Anticommutation bounds for Ising bonds with mixed axes on a polyhedron of 3 triangles, 6 quadrilaterals and 3 pentagons

With Pauli matrices X, Y, Z on 14 sites, H is the sum of
3XᵢXⱼ on i–j = 2–3, 3–4, 3–10, 4–5, 6–7, 9–10, 10–11, 11–12, 12–13, 13–14
2ZᵢZⱼ on i–j = 1–2, 1–4, 1–6, 2–7, 5–6, 5–9, 7–8, 8–9, 8–10, 8–14, 9–13, 11–13, 11–14, 12–14
Bound its lowest eigenvalue E₀.

Bounds, including those on the stars' eigenvalues, are rounded outwards (lower ones down, upper ones up). Percentages come from the printed bounds.

The 24 terms alone give E₀ ≥ −10×3 − 14×2 = −58. If strings P anticommute in pairs, (Σ cP)² = Σ c². Split H into such groups, and add up their minima:
  3X₂X₃ + 2Z₁Z₂ ≥ −√13
  3X₃X₄ + 2Z₁Z₄ ≥ −√13
  3X₃X₁₀ + 2Z₈Z₁₀ ≥ −√13
  3X₄X₅ + 2Z₅Z₆ ≥ −√13
  3X₆X₇ + 2Z₁Z₆ ≥ −√13
  3X₉X₁₀ + 2Z₅Z₉ ≥ −√13
  3X₁₀X₁₁ + 2Z₁₁Z₁₄ ≥ −√13
  3X₁₁X₁₂ + 2Z₁₂Z₁₄ ≥ −√13
  3X₁₂X₁₃ + 2Z₉Z₁₃ ≥ −√13
  3X₁₃X₁₄ + 2Z₈Z₁₄ ≥ −√13
  the 4 terms left, one by one, ≥ −8
So E₀ ≥ −10×√13 − 4×2 ≥ −44.056.

Halving some terms between two groups does better:
  1.5X₂X₃ + 2Z₁Z₂ ≥ −2.5
  1.5X₂X₃ + 2Z₂Z₇ ≥ −2.5
  3X₃X₄ + 2Z₁Z₄ ≥ −√13
  3X₃X₁₀ + 2Z₈Z₁₀ ≥ −√13
  3X₄X₅ + 2Z₅Z₆ ≥ −√13
  1.5X₆X₇ + 2Z₁Z₆ ≥ −2.5
  1.5X₆X₇ + 2Z₇Z₈ ≥ −2.5
  1.5X₉X₁₀ + 2Z₅Z₉ ≥ −2.5
  1.5X₉X₁₀ + 2Z₈Z₉ ≥ −2.5
  3X₁₀X₁₁ + 2Z₁₁Z₁₃ ≥ −√13
  3X₁₁X₁₂ + 2Z₁₂Z₁₄ ≥ −√13
  3X₁₂X₁₃ + 2Z₉Z₁₃ ≥ −√13
  1.5X₁₃X₁₄ + 2Z₈Z₁₄ ≥ −2.5
  1.5X₁₃X₁₄ + 2Z₁₁Z₁₄ ≥ −2.5
So E₀ ≥ −8×2.5 − 6×√13 ≥ −41.634.

Or split H into stars, each with half of each of one site's bonds. Their lowest eigenvalues are at least −3 for {1}, −2.501 for {2,5,6,7}, −4.5 for {3}, −3.163 for {4,12}, −4 for {8}, −3.355 for {9,14}, −4.61 for {10} and −3.606 for {11,13}, so E₀ ≥ −46.362.

From above, take a stabilizer state with X₃X₄ = X₃X₁₀ = X₄X₅ = X₉X₁₀ = X₁₀X₁₁ = X₁₁X₁₂ = X₁₂X₁₃ = X₁₃X₁₄ = Z₁Z₂ = Z₁Z₆ = Z₂Z₇ = Z₇Z₈ = −1. The other 12 terms average 0, as each anticommutes with one of these (X₂X₃ with Z₁Z₂, X₆X₇ with Z₁Z₆, Z₁Z₄ with X₃X₄, Z₅Z₆ with X₄X₅, Z₅Z₉ with X₄X₅, Z₈Z₉ with X₉X₁₀, Z₈Z₁₀ with X₃X₁₀, Z₈Z₁₄ with X₁₃X₁₄, …). So E₀ ≤ −8×3 − 4×2 = −32.

A Lanczos vector on 16,384 states certifies E₀ ≤ −36.88442. Relative to that upper bound, the groups are 13% off, the stars 26% and the stabilizer state 13%. A moment bound minimizes ⟨H⟩ requiring only ⟨O†O⟩ ≥ 0, for O in the span of 1 and:
  the 42 single Paulis (161 moments after symmetry): E₀ ≥ −55.206, 50% off
  the 24 terms, knowing only which anticommute (Lovász): E₀ ≥ −41.317, 12% off
  the terms, with their true products (271 moments): E₀ ≥ −41.317, 12% off
  + all strings on a site or bond (1771 moments, 2 s): E₀ ≥ −37.717, 2.3% off
  + products of touching terms (2998 moments, 8 s): E₀ ≥ −36.935, 0.14% off

Uncertified means of each type of term:
term | Lovász | last relaxation | a ground state
XX | −0.735 | −0.813 | −0.817
ZZ | −0.688 | −0.448 | −0.441